A sum of squares for an interacting p-wave superconductor on an open chain of three sites

The c are fermion operators, and n = c†c. The number of particles is free. Enclose the lowest eigenvalue E₀ of
  (a) H = −n₁n₂ − n₂n₃ + (2c₂c₁ + 2c₃c₂ − c†₁c₂ − c†₂c₃ + h.c.)
  (b) H = −n₁n₂ − n₂n₃ + (c₂c₁ + c₃c₂ − c†₁c₂ − c†₂c₃ + h.c.)

Bounds are rounded outwards (lower ones down, upper ones up). Unless stated otherwise, percentages come from the rounded numbers as printed.

(a) The aim is to write the energy as a constant plus squares A†A, whose means cannot be negative. H is unchanged by complex conjugation. Average the ground state over the group that this generates, and write ≃ between operators that then have equal means. Then H ≃ 4c₂c₁ + 4c₃c₂ − 2c†₁c₂ − 2c†₂c₃ − n₁n₂ − n₂n₃. Take
  A₁ = n₂c₃ + 5n₂c†₁
    A₁†A₁ = 25n₂ − 25n₁n₂ + n₂n₃ − (5n₂c₃c₁ + h.c.) ≃ 25n₂ − 25n₁n₂ + n₂n₃ − 10n₂c₃c₁
  A₂ = 5c₁ − 2c₂ − 4c₃ + 3c†₁ + 10c†₂ + n₂c†₁
    A₂†A₂ = 109 + 16n₁ − 89n₂ + 16n₃ − 7n₁n₂ + (56c₂c₁ + 12c₃c₁ + 40c₃c₂ − 50c†₁c₂ − 20c†₁c₃ + 8c†₂c₃ + 4n₂c₃c₁ + h.c.) ≃ 109 + 16n₁ − 89n₂ + 16n₃ + 112c₂c₁ + 24c₃c₁ + 80c₃c₂ − 100c†₁c₂ − 40c†₁c₃ + 16c†₂c₃ − 7n₁n₂ + 8n₂c₃c₁
  A₃ = 7c₂ − 3c₃ − 5c†₁ + 5c†₂ + 6c†₃ + 2n₂c†₁ + 4n₂c†₃
    A₃†A₃ = 86 − 25n₁ + 72n₂ − 27n₃ + 16n₁n₂ − 64n₂n₃ + (35c₂c₁ − 15c₃c₁ + 57c₃c₂ + 15c†₁c₂ + 30c†₁c₃ − 71c†₂c₃ + 6n₂c₃c₁ + h.c.) ≃ 86 − 25n₁ + 72n₂ − 27n₃ + 70c₂c₁ − 30c₃c₁ + 114c₃c₂ + 30c†₁c₂ + 60c†₁c₃ − 142c†₂c₃ + 16n₁n₂ − 64n₂n₃ + 12n₂c₃c₁
Let W = 5A₁†A₁ + 3A₂†A₂ + 2A₃†A₃, and compare it with the energy term by term:
operator | coefficient in W | in 120H
c†₁c₂ | 3·(−100) + 2·30 = −240 | −240
c†₂c₃ | 3·16 + 2·(−142) = −236 | −240
c₂c₁ | 3·112 + 2·70 = 476 | 480
c₃c₂ | 3·80 + 2·114 = 468 | 480
n₁n₂ | 5·(−25) + 3·(−7) + 2·16 = −114 | −120
n₂n₃ | 5 + 2·(−64) = −123 | −120
n₂c₃c₁ | 5·(−10) + 3·8 + 2·12 = −2 | 0
n₂ | 5·25 + 3·(−89) + 2·72 = 2 | 0
n₁ | 3·16 + 2·(−25) = −2 | 0
c†₁c₃ | 3·(−40) + 2·60 = 0 | 0
n₃ | 3·16 + 2·(−27) = −6 | 0
c₃c₁ | 3·24 + 2·(−30) = 12 | 0
1 | 3·109 + 2·86 = 499 | 0
So 120H ≃ W − 499 + 2n₁ − 2n₂ + 6n₃ + 4c₂c₁ − 12c₃c₁ + 12c₃c₂ − 4c†₂c₃ − 6n₁n₂ + 3n₂n₃ + 2n₂c₃c₁. As ⟨W⟩ ≥ 0 and products of n's have means in [0, 1] and the other terms in [−½, ½], E₀ ≥ (−499 − 2 − 2 − 6 − 6 − 2 − 6 − 1)/120 = −131/30 ≥ −4.3667.

For an upper bound, take the state (unnormalized; a ket lists its sites' occupations, and its own creation operators stand in the order of those sites):
  2|100⟩ + |010⟩ + 2|001⟩ − 4|111⟩ on sites 1, 2 and 3, with ⟨c†₁c₂⟩ = ⟨c†₂c₃⟩ = 2/25, ⟨c₂c₁⟩ = ⟨c₃c₂⟩ = −8/25, ⟨n₁n₂⟩ = ⟨n₂n₃⟩ = 16/25
This gives −4·(2/25) = −8/25 from the hopping, 8·(−8/25) = −64/25 from the pairing and −2·(16/25) = −32/25 from the interaction. So ⟨H⟩ = −4.16.

Hence −4.3667 ≤ E₀ ≤ −4.16, a gap of 7.2% of the energy that the trial state gains by hopping and pairing (2.88). Numerically (uncertified) E₀ ≈ −4.1687, so the lower bound has 96% of the slack. Of the unrounded lower bound's slack in the ground state, in shares rounded to add up, the squares in turn hold 1%, 4%, 7%, and the leftover terms 88%.

(b) Average as before. Then H ≃ 2c₂c₁ + 2c₃c₂ − 2c†₁c₂ − 2c†₂c₃ − n₁n₂ − n₂n₃. Take
  A₁ = 9c†₂ + n₂c₁ − 4n₂c₃ + 9n₂c†₃
    A₁†A₁ = 81 + n₁n₂ − 65n₂n₃ + (9c₂c₁ + 36c₃c₂ − 81c†₂c₃ + 9n₂c₃c₁ − 4n₂c†₁c₃ + h.c.) ≃ 81 + 18c₂c₁ + 72c₃c₂ − 162c†₂c₃ + n₁n₂ − 65n₂n₃ + 18n₂c₃c₁ − 8n₂c†₁c₃
  A₂ = n₂c₃ + 3n₂c†₁
    A₂†A₂ = 9n₂ − 9n₁n₂ + n₂n₃ − (3n₂c₃c₁ + h.c.) ≃ 9n₂ − 9n₁n₂ + n₂n₃ − 6n₂c₃c₁
  A₃ = 4c₁ − 3c₂ − 2c₃ + 4c†₁ + 8c†₂ − 2c†₃ + 2n₂c†₁
    A₃†A₃ = 84 − 35n₂ − 20n₁n₂ + (44c₂c₁ + 22c₃c₂ − 60c†₁c₂ + 22c†₂c₃ + 4n₂c₃c₁ + 4n₂c†₁c₃ + h.c.) ≃ 84 − 35n₂ + 88c₂c₁ + 44c₃c₂ − 120c†₁c₂ + 44c†₂c₃ − 20n₁n₂ + 8n₂c₃c₁ + 8n₂c†₁c₃
Let W = 3A₁†A₁ + 13A₂†A₂ + 3A₃†A₃:
operator | in W | in 180H
c†₁c₂ | 3·(−120) = −360 | −360
c†₂c₃ | 3·(−162) + 3·44 = −354 | −360
c₂c₁ | 3·18 + 3·88 = 318 | 360
c₃c₂ | 3·72 + 3·44 = 348 | 360
n₁n₂ | 3 + 13·(−9) + 3·(−20) = −174 | −180
n₂n₃ | 3·(−65) + 13 = −182 | −180
n₂c†₁c₃ | 3·(−8) + 3·8 = 0 | 0
n₂c₃c₁ | 3·18 + 13·(−6) + 3·8 = 0 | 0
n₂ | 13·9 + 3·(−35) = 12 | 0
1 | 3·81 + 3·84 = 495 | 0
So 180H ≃ W − 495 − 12n₂ + 42c₂c₁ + 12c₃c₂ − 6c†₂c₃ − 6n₁n₂ + 2n₂n₃. Thus E₀ ≥ (−495 − 12 − 21 − 6 − 3 − 6)/180 = −181/60 ≥ −3.0167.

For an upper bound, take the state:
  3|100⟩ + 2|010⟩ + 3|001⟩ − 7|111⟩ on sites 1, 2 and 3, with ⟨c†₁c₂⟩ = ⟨c†₂c₃⟩ = 6/71, ⟨c₂c₁⟩ = ⟨c₃c₂⟩ = −21/71, ⟨n₁n₂⟩ = ⟨n₂n₃⟩ = 49/71
This gives −4·(6/71) = −24/71 from the hopping, 4·(−21/71) = −84/71 from the pairing and −2·(49/71) = −98/71 from the interaction. So ⟨H⟩ = −206/71 ≤ −2.9014.

Hence −3.0167 ≤ E₀ ≤ −2.9014, a gap of 7.6% of the energy that the trial state gains by hopping and pairing (1.521). Numerically E₀ ≈ −2.9032, so the lower bound has 98% of the slack. The squares hold 1%, under 1%, 2%, and the leftover terms 97%.